The order of 2 forms of C₄H₅NS, by two-sided energy bounds

A. 2-Aminothiophene, C₄H₅NS, is the planar ring S–C(NH₂)–CH–CH–CH, numbered 1 to 5 in that order, with N6 on C2. The ring atoms lie on a circle in the yz plane, with z pointing from its centre to S1 and numbers increasing from +z towards +y, and outside bonds are radial (120° angles within substituents). It has S1–C2 = 1.73, C2–C3 = 1.40, C3–C4 = 1.42, C4–C5 = 1.38, C5–S1 = 1.73, C2–N6 = 1.37, N–H = 1.01 and C–H = 1.09 Å. Its state is the lowest ¹A′ in Cs, from π₁² π₂² π₃² π₄².
B. 3-Aminothiophene, C₄H₅NS, is the planar ring S–CH–C(NH₂)–CH–CH, numbered 1 to 5 in that order, with N6 on C3. The ring atoms lie on a circle in the yz plane, with z pointing from its centre to S1 and numbers increasing from +z towards +y, and outside bonds are radial (120° angles within substituents). It has S1–C2 = 1.73, C2–C3 = 1.40, C3–C4 = 1.43, C4–C5 = 1.38, C5–S1 = 1.71, C3–N6 = 1.38, C–H = 1.09 and N–H = 1.01 Å. Its state is the lowest ¹A′ in Cs, from π₁² π₂² π₃² π₄².

At each geometry Ĥ is the Coulomb Hamiltonian of 8 π electrons (44 more are frozen) in 6 orbitals: the highest occupied π orbitals of restricted Hartree–Fock in cc-pVDZ, and the virtual combinations that complete the STO-3G π space by largest overlap. Its rounded integrals define a finite-basis problem, not the continuum one. Bound the energy differences, in mEh, from k Lanczos steps on each Hartree–Fock (HF) determinant. Bounds are rounded outwards. Widths are taken from the printed bounds; other table entries, intermediate steps and diagnostics use unrounded values.

As exceptions, Ritz differences, bounds on differences and percentages based on them come from bounds that are already rounded. The percentage after “at least” is rounded down.

Count each spectrum from its own HF energy (−606.334 Eh for A), so that the first Lanczos element is a₁ = 0. Later diagonal elements are a_k, and off-diagonal ones b_k. β is the second level rounded down, proved by an untimed Cholesky factorization of the whole matrix with its lowest state lifted. Percentages are the largest uncertified weights of excitations.
form | HF energy | states | second level | β | largest part of b₁² | b₁ | a₂ | b₂
A | 0 | 105 | 46% π₃ → π₅ | 257 | 14% π₄² → π₅² | 185.55 | 857.67 | 324.07
B | −2.31422 | 105 | 51% π₄ → π₅ | 235 | 14% π₃² → π₅² | 186.31 | 843.53 | 339.15

The lowest Ritz value U is an upper bound, and Temple's U − σ²/(β − U) a lower one. Lehmann's, the best from the same moments, is the lowest level after adding the diagonal element that makes β an eigenvalue. Take k = 2. For B, U = 843.53/2 − √(843.53²/4 + 186.31²) ≈ −39.32, with the residual σ = 339.15×39.32/√(186.31² + 39.32²) = 70.03, so Temple gives −39.32 − 70.03²/274.32 ≈ −57.2. Lehmann's extra element is 235 + 339.15²/(843.53 − 235 + 186.31²/235) = 387.1, which gives −54.5. For A, U = 857.67/2 − √(857.67²/4 + 185.55²) ≈ −38.42, with the residual σ = 324.07×38.42/√(185.55² + 38.42²) = 65.71, so Temple gives −38.42 − 65.71²/295.42 ≈ −53.1. Lehmann's extra element is 257 + 324.07²/(857.67 − 257 + 185.55²/257) = 400.0, which gives −51.0.

To enclose the difference between A and B (uncertified, 3.713), start from that of the HF energies, add a bound on the first one's correlation energy, and subtract the opposite bound on the second's. The correlation energies shown use Lehmann's bound:
k | ms | correlation, B | correlation, A | Ritz difference (no bound) | Temple | Lehmann | width/difference
1 | 0.4 | [−147.8, 0] | [−134.0, 0] | 2.3 | [−131.7, 150.2] | [−131.7, 150.2] | 76
2 | 0.6 | [−54.5, −39.3] | [−51.0, −38.4] | 3.2 | [−11.5, 21.2] | [−9.4, 18.5] | 7.5
3 | 0.9 | [−46.1, −43.5] | [−44.4, −42.0] | 3.81 | [0.7, 7.3] | [1.4, 6.5] | 1.4
4 | 1 | [−44.76, −44.21] | [−43.28, −42.76] | 3.76 | [3.00, 4.54] | [3.24, 4.32] | 0.29
6 | 2 | [−44.454, −44.421] | [−43.054, −43.012] | 3.72 | [3.630, 3.784] | [3.681, 3.757] | 0.020
8 | 2 | [−44.439, −44.437] | [−43.041, −43.037] | 3.71 | [3.708, 3.718] | [3.710, 3.717] | 0.0019

Against the uncertified −44.438 and −43.039, the printed upper bounds at k = 4 are off by 0.228 and 0.279, which cancel to 0.051 in their difference. In the enclosure they add, along with Lehmann's 0.322 and 0.241, to 1.07 before its own rounding. The first row to prove that A lies above B is k = 3. Correlation within this space raises the difference by at least 60%.

form | largest weights (uncertified) | correlation, k = 8 | above B | kJ/mol | CCSD(T), kJ/mol
A | 94% RHF and 1.5% π₄² → π₅² | [−43.041, −43.037] | [3.710, 3.717] | [9.74, 9.76] | 7.9
B | 94% RHF and 1.1% π₃² → π₅² | [−44.439, −44.437] | 0 | 0 | 0

The last column, uncertified, correlates the valence electrons in all of cc-pVDZ. It puts A 19% below the middle of its interval, an effect of the small space that the bounds do not cover.